Order of two Bloch levels at Z in a tetragonal lattice with space group P4₂/mnm

A particle in the infinite continuum has H = −∇² + V, with

V = −1.5 C₁ + 3 C₂
C₁ = cos x cos z + cos y cos z
C₂ = sin x sin y cos z

The coordinates are the phases bᵢ·r of the cell's reciprocal basis, so ∇² = ∂x² + ∂y² + 1.5∂z², with energies in units of ħ²b₁²/2m. Reciprocal vectors G = (h, j, l) have integer entries, and |G|² = h² + j² + 1.5l².

At Bloch vector k = (0, 0, 1/2), sector A is odd under (x, y, z) → (−y, −x, z), (x, y, −z) and (y, x, z). Sector B is even under (−y, −x, z) and (x, y, −z), and odd under (y, x, z). Bound their lowest levels, E_A and E_B, and Δ = E_B − E_A.

Bounds are rounded outwards (lower ones down, upper ones up), and each term in a sum's upper bound is rounded up. Percentages and bounds on Δ come from the printed numbers.

Term by term V ≥ −(1.5×2 + 3×1) = −6, and subdividing the cell proves V ≥ v = −3.76.

Sector A has symmetrized waves of kinetic energy 1.375, 4.375, 4.375, …, of which seven are needed.

function | kinetic energy t | mean square
f₁ = cos x sin(z/2) − cos y sin(z/2) | 1.375 | 1/2
f₂ = cos 2x sin(z/2) − cos 2y sin(z/2) | 4.375 | 1/2
f₃ = cos(2x + y) sin(z/2) − cos(x + 2y) sin(z/2) | 5.375 | 1/2
f₄ = cos(2x − y) sin(z/2) − cos(x − 2y) sin(z/2) | 5.375 | 1/2
f₅ = cos 2x sin(3z/2) − cos 2y sin(3z/2) | 7.375 | 1/2
f₆ = cos(2x + y) sin(3z/2) − cos(x + 2y) sin(3z/2) | 8.375 | 1/2
f₇ = cos(2x − y) sin(3z/2) − cos(x − 2y) sin(3z/2) | 8.375 | 1/2

C₁f₁ = −(1/4) f₂ + (1/4) f₅
C₂f₁ = (1/8) f₃ − (1/8) f₄ − (1/8) f₆ + (1/8) f₇
Vf₁ = 0.375 f₂ + 0.375 f₃ − 0.375 f₄ − 0.375 f₅ − 0.375 f₆ + 0.375 f₇

So f₁ has energy θ = 1.375, and squared couplings (after normalization) w₂ = 0.375² = 0.140625, w₃ = 0.375² = 0.140625, w₄ = 0.375² = 0.140625, w₅ = 0.375² = 0.140625, w₆ = 0.375² = 0.140625 and w₇ = 0.375² = 0.140625. W = V − v is nonnegative with mean 3.76 in f₁, so Cauchy–Schwarz gives W ≥ |Wf₁⟩⟨Wf₁|/⟨f₁, Wf₁⟩ (Aronszajn). This rank-one term lifts the lowest level of −∇² + v from −2.385 to at least E, for any E between that and the next level, 0.615, at which Σ w/(t + v − E) ≤ 3.76²/(E + 2.385) − 3.76. At E = 0.45 the left side is 0.140625/0.165 + 0.28125/1.165 + 0.140625/3.165 + 0.28125/4.165 ≤ 0.853 + 0.242 + 0.045 + 0.068 = 1.208 and the right is at least 1.226, so E_A ≥ 0.45. V averages 0 in f₂, so f₁ + u f₂ has energy (1.375 + 0.75 u + 4.375 u²)/(1 + u²), and u = −0.12 gives E_A ≤ 1.33.

Sector B starts at t = 1.375, 2.375, 4.375, …, of which ten are needed.

function | t | mean square
g₁ = sin x cos(z/2) − sin y cos(z/2) | 1.375 | 1/2
g₂ = sin(x − y) cos(z/2) | 2.375 | 1/4
g₃ = sin 2x cos(z/2) − sin 2y cos(z/2) | 4.375 | 1/2
g₄ = sin x cos(3z/2) − sin y cos(3z/2) | 4.375 | 1/2
g₅ = sin(2x + y) cos(z/2) − sin(x + 2y) cos(z/2) | 5.375 | 1/2
g₆ = sin(2x − y) cos(z/2) + sin(x − 2y) cos(z/2) | 5.375 | 1/2
g₇ = sin(x − y) cos(3z/2) | 5.375 | 1/4
g₈ = sin 2x cos(3z/2) − sin 2y cos(3z/2) | 7.375 | 1/2
g₉ = sin(2x + y) cos(3z/2) − sin(x + 2y) cos(3z/2) | 8.375 | 1/2
g₁₀ = sin(2x − y) cos(3z/2) + sin(x − 2y) cos(3z/2) | 8.375 | 1/2

C₁g₁ = (1/2) g₂ + (1/4) g₃ + (1/2) g₇ + (1/4) g₈
C₂g₁ = −(1/4) g₁ − (1/4) g₄ − (1/8) g₅ + (1/8) g₆ − (1/8) g₉ + (1/8) g₁₀
Vg₁ = −0.75 g₁ − 0.75 g₂ − 0.375 g₃ − 0.75 g₄ − 0.375 g₅ + 0.375 g₆ − 0.75 g₇ − 0.375 g₈ − 0.375 g₉ + 0.375 g₁₀

Here θ = 1.375 − 0.75 = 0.625, and w₂ = 0.75²/2 = 0.28125, w₃ = 0.375² = 0.140625, w₄ = 0.75² = 0.5625, w₅ = 0.375² = 0.140625, w₆ = 0.375² = 0.140625, w₇ = 0.75²/2 = 0.28125, w₈ = 0.375² = 0.140625, w₉ = 0.375² = 0.140625 and w₁₀ = 0.375² = 0.140625. Now W has mean 3.01, and E = −1.44 lies between −2.385 and −1.385. The sum is 0.28125/0.055 + 0.703125/2.055 + 0.5625/3.055 + 0.140625/5.055 + 0.28125/6.055 ≤ 5.114 + 0.343 + 0.185 + 0.028 + 0.047 = 5.717, against 3.01²/0.945 − 3.01 ≥ 6.577, so E_B ≥ −1.44. V averages 0 in g₂, so g₁ + u g₂ has energy (0.625 − 0.75 u + 1.1875 u²)/(1 + 0.5 u²), and u = 0.4 gives E_B ≤ 0.48.

So far −2.77 ≤ Δ ≤ 0.03, which leaves the order open. Now let P project on a sector's n functions of least kinetic energy, listed above or not. Ritz's upper bound ignores the rest. Schur's lower bound keeps the couplings to them, but lowers V to −3.76 among them. Aronszajn's lowers W = V + 3.76 ≥ 0 to WP(PWP)⁻¹PW, and also bounds the second level, which Temple's inequality needs.

sector | n | Ritz (upper) | Schur | Aronszajn | Temple | (upper − best lower)/splitting | time
A | 1 | 1.38 | 0.39 | 0.45 | no bound | 79% | 4 ms
A | 3 | 1.33 | 0.80 | 0.87 | −1.45 | 39% | 4 ms
A | 8 | 1.189 | 1.176 | 1.177 | 1.158 | 1.0% | 5 ms
A | 18 | 1.1820 | 1.1806 | 1.1807 | 1.1760 | 0.11% | 5 ms
A | 41 | 1.1809822 | 1.1809754 | 1.1809756 | 1.1809214 | 0.00056% | 7 ms
B | 1 | 0.63 | −1.56 | −1.44 | no bound | 177% | 4 ms
B | 4 | 0.21 | −0.24 | −0.16 | −0.82 | 32% | 4 ms
B | 11 | 0.031 | 0.001 | 0.004 | −0.073 | 2.3% | 5 ms
B | 25 | 0.01128 | 0.01034 | 0.01038 | 0.00467 | 0.077% | 6 ms
B | 59 | 0.0105169 | 0.0105075 | 0.0105077 | 0.0104028 | 0.00079% | 10 ms

Hence −1.1704745 ≤ Δ ≤ −1.1704587, and B is lower. Among all the levels at this k (uncertified), E_A is shared by bands 7 and 8 and E_B is shared by bands 3 and 4.

First-order perturbation theory gives Δ = −0.75. Second order gives 1.375 − 0.140625/3 − 0.28125/4 − 0.140625/6 − 0.28125/7 ≈ 1.194 for A, which is provably too high, by about 1.1% of |Δ|. For B it gives 0.625 − 0.28125/1 − 0.703125/3 − 0.5625/4 − 0.140625/6 − 0.28125/7 ≈ −0.095, which is provably too low, by about 9.0% of |Δ|.

Against E_B ≈ 0.01051, at n = 11 the Ritz value, 0.03019, is 0.01968 too high and the Schur bound, 0.00140, is 0.00911 too low. The omitted part of the state has mean kinetic energy 11 and mean potential −0.6 (uncertified), where the bound assumes −3.76. Giving every omitted function the least of their kinetic energies, 9.375, makes the Schur bound −0.00972, which multiplies its error by 2.2. Using the floor −6 instead makes the Schur bound −0.01224, which multiplies its error by 2.5.